A particle in a floor plan of eight rectangles

· A B ·
C D E F
· G H ·

The columns are 2, 2, 4 and 2 wide, and the rows, from the top, 1, 4 and 2 high. Bound the lowest eigenvalue λ of the continuum −∇² in the lettered region, with ψ = 0 on its walls. How is the kinetic energy shared between the directions?

Bounds, including the ranges in percent, are rounded outwards (lower ones down, upper ones up). Gaps and those ranges come from the printed bounds.

Enlarging the region lowers λ, so the enclosing 10×7 box gives λ ≥ π²(1/100 + 1/49) ≥ 0.3001. Rounding it into a disc of the same area 58 also lowers it (Faber–Krahn), so λ ≥ 2.4048²π/58 ≥ 0.3132. Along a wall-to-wall chord of length ℓ, the kinetic energy is at least π²/ℓ² per unit probability. Summed over the axis-parallel chords through a point, 1/ℓ² is 1/100 + 1/49 = 149/4900 in D and E; 1/49 + 1/36 = 85/1764 in A, B, G and H; 1/100 + 1/16 = 29/400 in C and F. So λ ≥ 149π²/4900 ≥ 0.3001.

The inscribed 6×7 rectangle ABDEGH gives λ ≤ 85π²/1764 ≤ 0.4756. A better trial state mixes the normalized ground states of two rectangles, each extended by zero: u₁ on ABDEGH (6×7, level 0.4756) and u₂ on CDEF (10×4, level 0.7156). Where they overlap, (∫uᵢuⱼ, ∫∇uᵢ·∇uⱼ) is (0.786, 0.237) for u₁u₂. These are rounded to the safe side, and ψ = 5u₁ + 2u₂ has ∫ψ² ≥ 44.72 and ∫|∇ψ|² ≤ 19.4924, so λ ≤ 0.4359.

Hersch's method gives each shared edge its own number p, and adds p∫ψ² over that edge to the energy on one side and −p∫ψ² on the other, which changes nothing in total. Each rectangle then separates into intervals with these Robin coefficients at their ends (∞ at walls), and λ is at least the lowest rectangle's level. The table gives each interval's two coefficients and its ground state, with rounded constants and coordinates measured within the rectangle, and adds up the exact levels, each rounded down.

rectangle | x ends: ground state | y ends: ground state | level ≥
A | (∞, −0.18): sin(0.650x) | (−1.02, ∞): sinh(0.245(1−y)) | 0.423 − 0.061 = 0.362
B | (0.18, ∞): sin(0.482(4−x)) | (−0.96, ∞): sin(0.345(1−y)) | 0.232 + 0.119 = 0.351
C | (∞, −0.66): sinh(0.506x) | (∞, ∞): sin(πy/4) | −0.256 + 0.616 = 0.360
D | (0.66, −0.15): sin(0.340x + 0.48) | (0.51, 1.02): sin(0.485(4−y) + 0.44) | 0.115 + 0.234 = 0.349
E | (0.15, 0.66): sin(0.364(4−x) + 0.50) | (0.43, 0.96): sin(0.466(4−y) + 0.45) | 0.132 + 0.217 = 0.349
F | (−0.66, ∞): sinh(0.506(2−x)) | (∞, ∞): sin(πy/4) | −0.256 + 0.616 = 0.360
G | (∞, −0.22): sin(0.613x) | (∞, −0.51): sinh(0.123y) | 0.375 − 0.016 = 0.359
H | (0.22, ∞): sin(0.497(4−x)) | (∞, −0.43): sin(0.320y) | 0.246 + 0.102 = 0.348

Hence λ ≥ 0.348, set by H. Subdividing tightens this. Each row below uses the optimal p on its grid for the lower bound, and Rayleigh–Ritz with piecewise biquadratic functions for the upper one. Graded parts grow as 1:3:5:… from both ends.

parts per side | numbers p | functions | lower | upper | gap/upper | time
1 | 9 | 19 | 0.350 | 0.375 | 6.7% | 7 ms
2 equal | 50 | 101 | 0.354 | 0.372 | 4.8% | 20 ms
4 equal | 228 | 457 | 0.3612 | 0.3700 | 2.4% | 40 ms
8 equal | 968 | 1937 | 0.3651 | 0.3692 | 1.1% | 0.1 s
8 graded | 968 | 1937 | 0.3669 | 0.3688 | 0.52% | 0.1 s
16 graded | 3984 | 7969 | 0.36816 | 0.36871 | 0.15% | 0.6 s

The certificate's 0.348 closes 63% of the gap between Faber–Krahn's 0.3132 and the upper bound 0.36871.

Let T be the ground state's kinetic energy along the x axis. Multiplying that term by t is the same as dividing lengths along the axis by √t, and the new level is at most 0.36871 + (t − 1)T.

t | lower | upper | hence
0.25 | 0.25312 | 0.25339 | T ≤ 0.155
0.64 | 0.31624 | 0.31688 | T ≤ 0.146
0.81 | 0.34110 | 0.34188 | T ≤ 0.146
1.21 | 0.3963 | 0.3975 | T ≥ 0.131
1.44 | 0.4267 | 0.4280 | T ≥ 0.131
4 | 0.7354 | 0.7375 | T ≥ 0.122

With 0.36816 ≤ λ ≤ 0.36871, T is 35% to 40% of λ along x (the best trial state has 37.7%).